Testing a 2-RDM bound against second-order perturbation theory: two C–H σ bonds and one C–O σ bond of methyl vinyl ether with its C1–O bond stretched to 1.80 Å

Methyl vinyl ether (C₃H₆O, SMILES COC=C, with its heavy atoms numbered from the left), with its C1–O bond stretched from 1.41 to 1.80 Å. Bond lengths in Å: C1–H6, C1–H7 1.10. We keep 6 electrons in 6 localized RHF/6-31G orbitals, and freeze the other 26. Filled in the mean field: 1 = σ(C1–O), 2 = σ(C1–H6), 3 = σ(C1–H7). Empty: 4 = σ*(C1–O), 5 = σ*(C1–H6), 6 = σ*(C1–H7).

H = Σ h_pq E_pq + ½ Σ (pq|rs)(E_pq E_rs − δ_qr E_ps), where E_pq = a_p†a_q + b_p†b_q, and a and b annihilate up and down electrons. Our bounds are for this finite model, defined by these rounded integrals, with h_pq = h_qp, (pq|rs) = (qp|rs) = (rs|pq) and all others zero. Repulsion integrals under 15 were replaced by their mean field. All energies are in millihartree.
h11 = −2676, h22 = −2898, h33 = −2898, h44 = −2375, h55 = −2007, h66 = −2007, h12 = −82, h13 = −82, h14 = −256, h15 = −52, h16 = −52, h23 = −162, h24 = −30, h25 = −305, h26 = −59, h34 = −30, h35 = −59, h36 = −305, h45 = −22, h46 = −22, h56 = 12
(11|11) = 661, (11|22) = 339, (11|33) = 339, (11|44) = 564, (11|55) = 334, (11|66) = 334, (22|22) = 691, (22|33) = 412, (22|44) = 427, (22|55) = 635, (22|66) = 411, (33|33) = 691, (33|44) = 427, (33|55) = 411, (33|66) = 635, (44|44) = 585, (44|55) = 421, (44|66) = 421, (55|55) = 632, (55|66) = 408, (66|66) = 632
(14|14) = 173, (23|23) = 18, (24|24) = 28, (25|25) = 158, (26|26) = 20, (34|34) = 28, (35|35) = 20, (36|36) = 158, (45|45) = 24, (46|46) = 24, (56|56) = 19
(11|12) = 20, (11|13) = 20, (11|14) = −109, (11|24) = 30, (11|25) = 65, (11|34) = 30, (11|36) = 65, (11|45) = 21, (11|46) = 21, (11|56) = −15, (22|14) = 100, (22|15) = 26, (22|23) = 20, (22|34) = −15, (22|35) = 30, (22|36) = 95, (22|46) = −27, (33|14) = 100, (33|16) = 26, (33|23) = 20, (33|24) = −15, (33|25) = 95, (33|26) = 30, (33|45) = −27, (44|12) = 16, (44|13) = 16, (44|24) = 19, (44|25) = 102, (44|34) = 19, (44|36) = 102, (44|56) = −16, (55|14) = 97, (55|15) = 22, (55|25) = −19, (55|35) = 22, (55|36) = 97, (55|46) = −20, (66|14) = 97, (66|16) = 22, (66|25) = 97, (66|26) = 22, (66|36) = −19, (66|45) = −20
(12|24) = 17, (13|34) = 17, (14|25) = 37, (14|36) = 37, (23|26) = 16, (23|35) = 16, (24|45) = 22, (25|36) = 41, (26|56) = 17, (34|46) = 22, (35|56) = 17

To see why a bound on the energy E of the lowest singlet is loose, we weaken the correlation. Let F = Σ ε_p n_p, where ε is the diagonal of the Fock matrix, and replace H by F + λ(H − F). Does the bound get the energy right to second order in λ, and which conditions make it do so? The variational 2-RDM (two-electron reduced density matrix) lower bound, or bootstrap, is a semidefinite program. Its unknowns are the one- and two-body moments (expectation values), and it minimizes ⟨H⟩ under conditions that the true state meets. The moments that it finds, the minimizer, need not be those of any state. They can be taken real, and averaged over spin rotations. We start with the sum rules ⟨N⟩ = 6, ⟨E_pq N⟩ = 6⟨E_pq⟩ and ⟨S²⟩ = 0, and with ⟨O†O⟩ ≥ 0 for every O that removes two electrons (the P condition), adds two (Q) or moves one (G). At each step we try further conditions, shortlist them by their results, and from that list keep the cheapest that gains at least half as much as the best, as λ → 0 when we aim at weak coupling and otherwise at λ = 1. But if we aim at weak coupling and some get the second order right, we keep the cheapest of those.

For orbital 1, say, α1 = a1†a1, β1 = b1†b1, α1′ = 1 − α1, n1 = E11, m1 = 2 − n1, S1 is its spin, and z1, s1 and d1 project on zero, single and double occupation. A configuration lists the number of electrons in each orbital. The upper bound comes from a trial state, here the lowest singlet eigenvector, at −10640.991. Its main configurations, with their weights rounded down, are 222000 95.5%, 022200 2.2%, 202020 0.78%, 220002 0.78%, 122100 0.11%, 211011 0.09%. Numbers are computed in floating point unless they are called proved. Proved bounds are rounded outwards. Unproved energies and gains can be off by 1 in their last digit, as we round them so that they add up. Working uses the printed numbers, an expectation value given without working uses the unrounded moments, and a 0 may be a small number rounded.

The ε_p = h_pp + Σ_i [2(pp|ii) − (pi|pi)], summed over filled i, are −659, −723, −723, 232, 575 and 575. The mean-field determinant has ⟨H⟩ = −10577.
Second-order perturbation theory lowers the energy by λ² times the sum over excitations of a squared matrix element divided by the rise in F. That is 173²/1782 ≈ 16.80 for 11→44, 158²/2596 ≈ 9.62 for 22→55, 158²/2596 ≈ 9.62 for 33→66, 4·41²/2596 ≈ 2.59 for 23→56, 4·37²/2189 ≈ 2.50 for 12→45, 4·37²/2189 ≈ 2.50 for 13→46, 28²/1910 ≈ 0.41 for 22→44, 28²/1910 ≈ 0.41 for 33→44 and 0.32 for the rest, which add up to 44.77.

At λ = 1, ½ and ¼, the lowest singlet's energy less the determinant's, divided by λ², is −63.991, −52.121 and −48.067. The gaps that P, Q and G leave, divided by λ², are 3.002, 1.361 and 0.948. Their limit as λ → 0 comes from another semidefinite program, for the first- and second-order changes in the moments, and is 0.689. It isn't zero, so P, Q and G get even the second-order energy wrong.

Step 1. We aim at weak coupling, and look at λ = ¼, with the lowest eigenvector there as the trial state. We show a few of the moments, rounded, in units of 10⁻⁵. We mostly pick ones that differ a lot from the trial state's, or that a test below depends on.
moment | meaning | trial state | minimizer
d4 | σ*(C1–O) doubly occupied | 74 | 76
n4 | electrons in σ*(C1–O) | 162 | 161
n4n5 | electrons in σ*(C1–O) times electrons in σ*(C1–H6) | 7 | 50
n4n6 | electrons in σ*(C1–O) times electrons in σ*(C1–H7) | 7 | 50
S4·S5 | spin correlation of σ*(C1–O) and σ*(C1–H6) | 0 | 6
E53² | a pair from σ(C1–H7) to σ*(C1–H6) | −383 | −796
E62² | a pair from σ(C1–H6) to σ*(C1–H7) | −383 | −796
Against the trial state, the minimizer changes the terms of H that move no electrons by +0.066. Among the others, it saves most on moving a pair from σ(C1–H6) to σ*(C1–H7) (−0.021), then a pair from σ(C1–H7) to σ*(C1–H6) (−0.021), then a pair from σ(C1–H6) to σ*(C1–O) (−0.021).
With K = n4 + n5 + n6 electrons excited, ⟨K(K − 1)⟩/⟨K⟩ would be 1 for double excitations alone. It is 1.00 in the trial state and 1.71 in the minimizer, whose excitations come in larger bunches.

To leading order, a double excitation's probability is the square of its amplitude, the moment that moves two electrons from given filled to given empty spin orbitals. So the sum of those squares, divided by half the number of excited electrons, should be at most 1 to that order. It is 0.999 in the trial state and 1.028 in the minimizer, which gets more amplitude than it pays for in excited electrons.

To find the numbered tests, we scan thousands of simple inequalities at the minimizer, and pick a few that it breaks, favouring short ones with a large estimated gain.

(1) W = 3 S1·S4 − S4·S5 vanishes unless σ*(C1–O) has an unpaired electron. If only orbital 1 has one too, W ≥ −9/4, and if only 5 has, W ≥ −¼. If both have, W is ½ in the quartet and −½ ± ½√13 in the doublets. So, rounding down, W ≥ −(19/8) s4.
⟨(19/8) s4 + 3 S1·S4 − S4·S5⟩ = (19/8)(8) + 3(−9) − 6 = −14, which is impossible. The trial state gives 1.9.

(2) An odd number of electrons in σ(C1–O) leaves a net spin. With Y = m1 − 1 and T = S1 + 2 S4, Y + 2Tz is odd, so its square is at least 1, and averaging over rotations gives 3Y² + 4T² ≥ 3.
⟨Y²⟩ = ⟨1 − m1 + 2 z1⟩ = 100000 − 160 + 2(71) = 99982
⟨T²⟩ = ⟨¾ s1 + 3 s4 + 4 S1·S4⟩ = ¾(18) + 3(8) + 4(−9) = 1.5
⟨3Y² + 4T² − 3⟩ = 3(99982) + 4(1.5) − 300000 = −48, which is impossible. The trial state gives 0.3.

Erdahl's T1 condition is ⟨O†O + OO†⟩ ≥ 0 for any sum O of products of three annihilators. The three-body terms cancel. T2 is like T1, but for products of a creator followed by two annihilators. T2′ extends T2 by letting each of its two squares add its own single annihilators, on any of the same orbitals, to O. Three sets in braces give the orbitals for each of O's three factors. Doublet or quartet limits O to that spin. We can ask that a few orbitals have a positive reduced density matrix, with only the electron numbers and spins that the other orbitals can complete. Its higher moments are new unknowns, shared with any other condition on those orbitals.
A condition's cost is its number of Lagrange multipliers: one for an equation or inequality, and r(r + 1)/2 for each spin block with r rows, which makes 2034 for P, Q and G.
Several candidates are chosen in advance, with each factor on all the filled or all the empty orbitals. They include two blocks of T2′ that we already expect, together, to get the second order right. To search for good orbitals for another condition, we estimate the gains of many choices at the λ that we look at, solve with up to three of the most promising, and list the best at that λ. Other candidates may just take the orbitals of a numbered test. In all we solve with 18 conditions, and list 12.
condition | cost | gap/λ² at 1 | at ½ | at ¼ | as λ → 0
(2) for every choice of orbitals | 30 | 2.997 | 1.120 | 0.606 | 0.309
T2′ on {1,4}†{4}{1,4} | 58 | 2.994 | 1.177 | 0.732 | 0.464
density matrix of {1,4,5} | 105 | 2.667 | 1.019 | 0.612 | 0.361
density matrix of {2,3,6} | 105 | 2.602 | 0.941 | 0.543 | 0.315
quartet T1 | 210 | 2.636 | 1.228 | 0.886 | 0.686
doublet T2 on {1,4}†{3,6}{1,2,4} | 300 | 2.857 | 1.146 | 0.756 | 0.540
T1 on {1,2,3}{1,2,3}{4,5,6} | 423 | 2.175 | 0.652 | 0.339 | 0.188
T2 on {4,5,6}†{1,2,3}{1,2,3} | 423 | 3.002 | 1.361 | 0.948 | 0.689
T2′ on {1,2,3}†{4,5,6}{4,5,6} | 825 | 2.534 | 0.685 | 0.269 | 0.066
T2′ on {4,5,6}†{1,2,3}{1,2,3} | 825 | 2.826 | 0.976 | 0.426 | 0.032
T2′ on {1,2,3}†{4,5,6}{4,5,6} plus T2′ on {4,5,6}†{1,2,3}{1,2,3} | 1650 | 2.518 | 0.684 | 0.255 | 0.000
T2 on {1,2,3}†{1,2,3}{4,5,6} | 1863 | 2.198 | 0.706 | 0.415 | 0.267
The cheapest that gets the second order right, to these digits, is T2′ on {1,2,3}†{4,5,6}{4,5,6} plus T2′ on {4,5,6}†{1,2,3}{1,2,3}. We keep T2′ on {1,2,3}†{4,5,6}{4,5,6} plus T2′ on {4,5,6}†{1,2,3}{1,2,3}.

Step 2. We aim at full strength, and look at λ = 1. The unit is now 10⁻⁴.
moment | meaning | trial state | minimizer
m2n4 | holes in σ(C1–H6) times electrons in σ*(C1–O) | 33 | 177
m2n6 | holes in σ(C1–H6) times electrons in σ*(C1–H7) | 19 | 114
m3n4 | holes in σ(C1–H7) times electrons in σ*(C1–O) | 33 | 177
E52² | a pair from σ(C1–H6) to σ*(C1–H6) | −1797 | −1862
E42m3 | an electron from σ(C1–H6) to σ*(C1–O), times holes in σ(C1–H7) | −4 | −103
Against the trial state, the minimizer changes the terms of H that move no electrons by +4.78. Among the others, it saves most on moving a pair from σ(C1–H6) to σ*(C1–H6) (−1.02), then a pair from σ(C1–H7) to σ*(C1–H7) (−1.02), then a pair from σ(C1–H6) to σ*(C1–O) (−0.59).
⟨K(K − 1)⟩/⟨K⟩ is 1.78, against 1.04 in the trial state.

(3) This tests the amplitude for moving an electron from σ(C1–H7) to σ*(C1–O) with the T1 operators u = b2a3a6, v = a3b4a6 and w = b2a4a6, writing (u,v) for ⟨u†v + vu†⟩.
(u,u) = ⟨β2α3α6 + β2′α3′α6′⟩ = ⟨½ n6 + ¼ m2m3 − ¼ m2n6 − ¼ m3n6 − ⅓ S2·S3 − ⅓ S2·S6 + ⅓ S3·S6⟩ = ½(209) + ¼(121) − ¼(114) − ¼(396) − ⅓(−4) − ⅓(6) + ⅓(−13) = 2.25
(v,v) = ⟨α3β4α6 + α3′β4′α6′⟩ = ⟨½ m3 − ¼ m3n4 − ¼ m3n6 + ¼ n4n6 − ⅓ S3·S4 + ⅓ S3·S6 − ⅓ S4·S6⟩ = ½(220) − ¼(177) − ¼(396) + ¼(159) − ⅓(−3) + ⅓(−13) − ⅓(−2) ≈ 3.8
(w,w) = ⟨β2α4α6 + β2′α4′α6′⟩ = ⟨½ m2 − ¼ m2n4 − ¼ m2n6 + ¼ n4n6 − ⅓ S2·S4 − ⅓ S2·S6 + ⅓ S4·S6⟩ = ½(220) − ¼(177) − ¼(114) + ¼(159) − ⅓(−3) − ⅓(6) + ⅓(−2) ≈ 75
(u,v) = ⟨b4†b2α3′ − b4†b2α6⟩ = ⟨⅓ E42m3 − ⅓ E42n6 − ⅙ E43E32 − ⅙ E62E46⟩ = ⅓(−103) − ⅓(−83) − ⅙(−53) − ⅙(44) ≈ −5.2
(u,w) = ⟨−a4†a3β2′ + a4†a3α6⟩ = ⟨−⅓ E43m2 + ⅙ E43n6 + ⅙ E42E23 − ⅙ E63E46⟩ = −⅓(−103) + ⅙(−5) + ⅙(−53) − ⅙(−1) ≈ 24.8
(v,w) = ⟨−a3†b4†b2a4⟩ = ⟨−⅙ E32n4 − ⅓ E42E34⟩ = −⅙(−5) − ⅓(0) ≈ 0.8
For O = 4u + 2v − w, (O,O) = 16(2.25) + 4(3.8) + 75 + 16(−5.2) − 8(24.8) − 4(0.8) ≈ −159, which is impossible. The trial state gives 113.

We solve with 8 conditions, and list 5.
condition | cost | gap/λ² at 1 | at ½ | at ¼ | as λ → 0
T1 on {1,2,3}{1,2,3}{4,5,6} | 423 | 1.989 | 0.476 | 0.176 | 0.000
doublet T2 on {1,2,3,5,6}†{1,4}{1,2,4} | 820 | 2.108 | 0.580 | 0.223 | 0.000
density matrix of {2,3,4,6} | 860 | 1.543 | 0.355 | 0.121 | 0.000
density matrix of {1,2,3,4} | 860 | 1.627 | 0.462 | 0.182 | 0.000
T2 on {4,5,6}†{1,2,3}{4,5,6} | 1863 | 2.233 | 0.548 | 0.203 | 0.000
We keep T1 on {1,2,3}{1,2,3}{4,5,6}.

Step 3. We aim at full strength, and look at λ = 1.
moment | meaning | trial state | minimizer
m1m2 | holes in σ(C1–O) times holes in σ(C1–H6) | 22 | 121
m1n5 | holes in σ(C1–O) times electrons in σ*(C1–H6) | 23 | 120
n4n5 | electrons in σ*(C1–O) times electrons in σ*(C1–H6) | 22 | 131
n4n6 | electrons in σ*(C1–O) times electrons in σ*(C1–H7) | 22 | 131
E52² | a pair from σ(C1–H6) to σ*(C1–H6) | −1797 | −1854
Against the trial state, the minimizer changes the terms of H that move no electrons by +4.35. Among the others, it saves most on moving a pair from σ(C1–H6) to σ*(C1–H6) (−0.89), then a pair from σ(C1–H7) to σ*(C1–H7) (−0.89), then a pair from σ(C1–O) to σ*(C1–O) (−0.45).
⟨K(K − 1)⟩/⟨K⟩ is 1.62, against 1.04 in the trial state.

(4) This tests the amplitude for moving an electron from σ(C1–H7) to σ*(C1–O) with the T2 operators u = b2†a1a4, v = b2†a1a3 and w = b1†a2a4.
(u,u) = ⟨α1β2′α4 + α1′β2α4′⟩ = ⟨½ m1 − ¼ m1m2 − ¼ m1n4 + ¼ m2n4 + ⅓ S1·S2 + ⅓ S1·S4 + ⅓ S2·S4⟩ = 7
(v,v) = ⟨α1β2′α3 + α1′β2α3′⟩ = ⟨½ m2 − ¼ m1m2 + ¼ m1m3 − ¼ m2m3 + ⅓ S1·S2 + ⅓ S1·S3 + ⅓ S2·S3⟩ = 82
(w,w) = ⟨β1′α2α4 + β1α2′α4′⟩ = ⟨½ m2 − ¼ m1m2 + ¼ m1n4 − ¼ m2n4 + ⅓ S1·S2 + ⅓ S1·S4 + ⅓ S2·S4⟩ = 288
(u,v) = ⟨−a4†a3α1′ + a4†a3β2′⟩ = ⟨−⅙ E43m1 + ⅓ E43m2 − ⅙ E41E13 − ⅙ E42E23⟩ = −28
(u,w) = ⟨−a2†b2†b1a1⟩ = ⟨−½ E21²⟩ = −27
(v,w) = 0
For O = 10u + 3v + w, (O,O) = 100(7) + 9(82) + 288 + 60(−28) + 20(−27) + 6(0) = −494, which is impossible. The trial state gives 961. Mixing in 494/1455 ≈ 34% of the trial state would repair it, so alone it can close at most that much of the gap.

(5) This tests the amplitude for moving an electron from σ(C1–H7) to σ*(C1–O) with the T1 operators u = a1a4a5, v = a1a3a5 and w = a1a2a6.
(u,u) = ⟨α1α4α5 + α1′α4′α5′⟩ = ⟨½ m1 − ¼ m1n4 − ¼ m1n5 + ¼ n4n5 + ⅓ S1·S4 + ⅓ S1·S5 + ⅓ S4·S5⟩ = 4
(v,v) = ⟨α1α3α5 + α1′α3′α5′⟩ = ⟨½ n5 + ¼ m1m3 − ¼ m1n5 − ¼ m3n5 + ⅓ S1·S3 + ⅓ S1·S5 + ⅓ S3·S5⟩ = 80
(w,w) = ⟨α1α2α6 + α1′α2′α6′⟩ = ⟨½ n6 + ¼ m1m2 − ¼ m1n6 − ¼ m2n6 + ⅓ S1·S2 + ⅓ S1·S6 + ⅓ S2·S6⟩ = 80
(u,v) = ⟨−a4†a3α1′ + a4†a3α5⟩ = ⟨−⅙ E43m1 + ⅙ E43n5 − ⅙ E41E13 − ⅙ E53E45⟩ = −26
(u,w) = ⟨a4†a5†a6a2⟩ = ⟨⅙ E42E56 − ⅙ E52E46⟩ = −1
(v,w) = ⟨a2†a6†a5a3⟩ = ⟨⅙ E23E65 − ⅙ E63E25⟩ = −38
For O = 6u + 2v + w, (O,O) = 36(4) + 4(80) + 80 + 24(−26) + 12(−1) + 4(−38) = −244, which is impossible. The trial state gives 303.

Three-positivity is ⟨O†O⟩ ≥ 0 for every O with terms of degree one and three, with the three-body moments as new unknowns.
We solve with 10 conditions, and list 6.
condition | cost | gap/λ² at 1 | at ½ | at ¼ | as λ → 0
(4) alone | 1 | 1.978 | 0.475 | 0.176 | 0.000
T1 on {1}{5,6}{2,3,4} | 99 | 1.826 | 0.437 | 0.166 | 0.000
density matrix of {1,2,3,4} | 860 | 1.231 | 0.282 | 0.102 | 0.000
three-positivity on {1,4,6} | 1094 | 1.867 | 0.460 | 0.173 | 0.000
T1 on {1,3,4}{1,2,3,4}{1,2,4,5,6} | 1411 | 1.097 | 0.294 | 0.113 | 0.000
T2 on {4,5,6}†{1,2,3}{4,5,6} | 1863 | 1.900 | 0.438 | 0.160 | 0.000
We keep the density matrix of {1,2,3,4}.

Step 4. We aim at full strength, and look at λ = 1.
moment | meaning | trial state | minimizer
m2n4 | holes in σ(C1–H6) times electrons in σ*(C1–O) | 33 | 73
m3n4 | holes in σ(C1–H7) times electrons in σ*(C1–O) | 33 | 73
n5n6 | electrons in σ*(C1–H6) times electrons in σ*(C1–H7) | 14 | 43
E52² | a pair from σ(C1–H6) to σ*(C1–H6) | −1797 | −1823
E54m3 | an electron from σ*(C1–O) to σ*(C1–H6), times holes in σ(C1–H7) | 0 | −21
Against the trial state, the minimizer changes the terms of H that move no electrons by +2.94. Among the others, it saves most on moving a pair from σ(C1–H6) to σ*(C1–H6) (−0.41), then a pair from σ(C1–H7) to σ*(C1–H7) (−0.41), then two electrons from σ(C1–O) and σ(C1–H6) to σ*(C1–O) and σ*(C1–H6) (−0.40).
⟨K(K − 1)⟩/⟨K⟩ is 1.23, against 1.04 in the trial state.

(6) This tests the amplitude for moving an electron from σ*(C1–O) to σ*(C1–H6) with the T2 operators u = b5†a3a6, v = b4†a3a6 and w = b6†a3a5.
(u,u) = ⟨α3β5′α6 + α3′β5α6′⟩ = ⟨½ n6 + ¼ m3n5 − ¼ m3n6 − ¼ n5n6 + ⅓ S3·S5 + ⅓ S3·S6 + ⅓ S5·S6⟩ = ½(200) + ¼(47) − ¼(371) − ¼(43) + ⅓(0) + ⅓(−16) + ⅓(−2) = 2.25
(v,v) = ⟨α3β4′α6 + α3′β4α6′⟩ = ⟨½ n6 + ¼ m3n4 − ¼ m3n6 − ¼ n4n6 + ⅓ S3·S4 + ⅓ S3·S6 + ⅓ S4·S6⟩ = ½(200) + ¼(73) − ¼(371) − ¼(54) + ⅓(−2) + ⅓(−16) + ⅓(0) = 6
(w,w) = ⟨α3α5β6′ + α3′α5′β6⟩ = ⟨½ n5 − ¼ m3n5 + ¼ m3n6 − ¼ n5n6 + ⅓ S3·S5 + ⅓ S3·S6 + ⅓ S5·S6⟩ = ½(200) − ¼(47) + ¼(371) − ¼(43) + ⅓(0) + ⅓(−16) + ⅓(−2) ≈ 164
(u,v) = ⟨b5†b4α3′ − b5†b4α6⟩ = ⟨⅓ E54m3 − ⅓ E54n6 − ⅙ E53E34 − ⅙ E64E56⟩ = ⅓(−21) − ⅓(−1) − ⅙(−4) − ⅙(17) ≈ −8.8
(u,w) = ⟨−a6†b6†b5a5⟩ = ⟨−½ E65²⟩ = −½(46) = −23
(v,w) = ⟨−a6†b6†b4a5⟩ = ⟨−½ E64E65⟩ = −½(−1) = 0.5
For O = 8u + 5v + w, (O,O) = 64(2.25) + 25(6) + 164 + 80(−8.8) + 16(−23) + 10(0.5) = −609, which is impossible. The trial state gives 236.

Braces limit O to some orbitals.
We solve with 7 conditions, and list 5.
condition | cost | gap/λ² at 1 | at ½ | at ¼ | as λ → 0
quartet T1 | 210 | 1.170 | 0.272 | 0.098 | 0.000
T1 on {1,2,3}{4,5,6}{4,5,6} | 423 | 1.141 | 0.269 | 0.100 | 0.000
quartet T2 on {1,4,5,6}†{1,3,4,5,6}{2,3,4,5,6} | 1830 | 0.894 | 0.147 | 0.037 | 0.000
T2 on {3,4,5,6} | 2380 | 1.109 | 0.208 | 0.051 | 0.000
T2 on {1,2,4,5} | 2380 | 1.112 | 0.259 | 0.093 | 0.000
We keep quartet T2 on {1,4,5,6}†{1,3,4,5,6}{2,3,4,5,6}.

At λ = 1 the gap is now 0.894, and the error in the second-order energy has gone from 0.689 to 0.000. Leaving out each addition in turn would lose 0.028, 0.060, 0.428 and 0.337 at λ = 1. For comparison, P, Q and G would leave 0.628 with all of T1 at a cost of 2695, or 0.044 with all of T2′ at a cost of 30201.

For the conditions that we kept, the Lagrange multipliers write H as a constant plus terms with nonnegative expectation values (a sum-of-squares certificate, too long to print). Rounding them and the trial state, checking in exact arithmetic and rounding the result outwards proves −10641.886 ≤ E ≤ −10640.990.
Evaluating the certificate in the trial state shows where the remaining gap is, rounded so as to add up: 0.088 in P, 0.051 in Q, 0.446 in G, 0.020 in T2′ on {1,2,3}†{4,5,6}{4,5,6} plus T2′ on {4,5,6}†{1,2,3}{1,2,3}, 0.081 in T1 on {1,2,3}{1,2,3}{4,5,6}, 0.068 in the density matrix of {1,2,3,4} and 0.140 in quartet T2 on {1,4,5,6}†{1,3,4,5,6}{2,3,4,5,6}.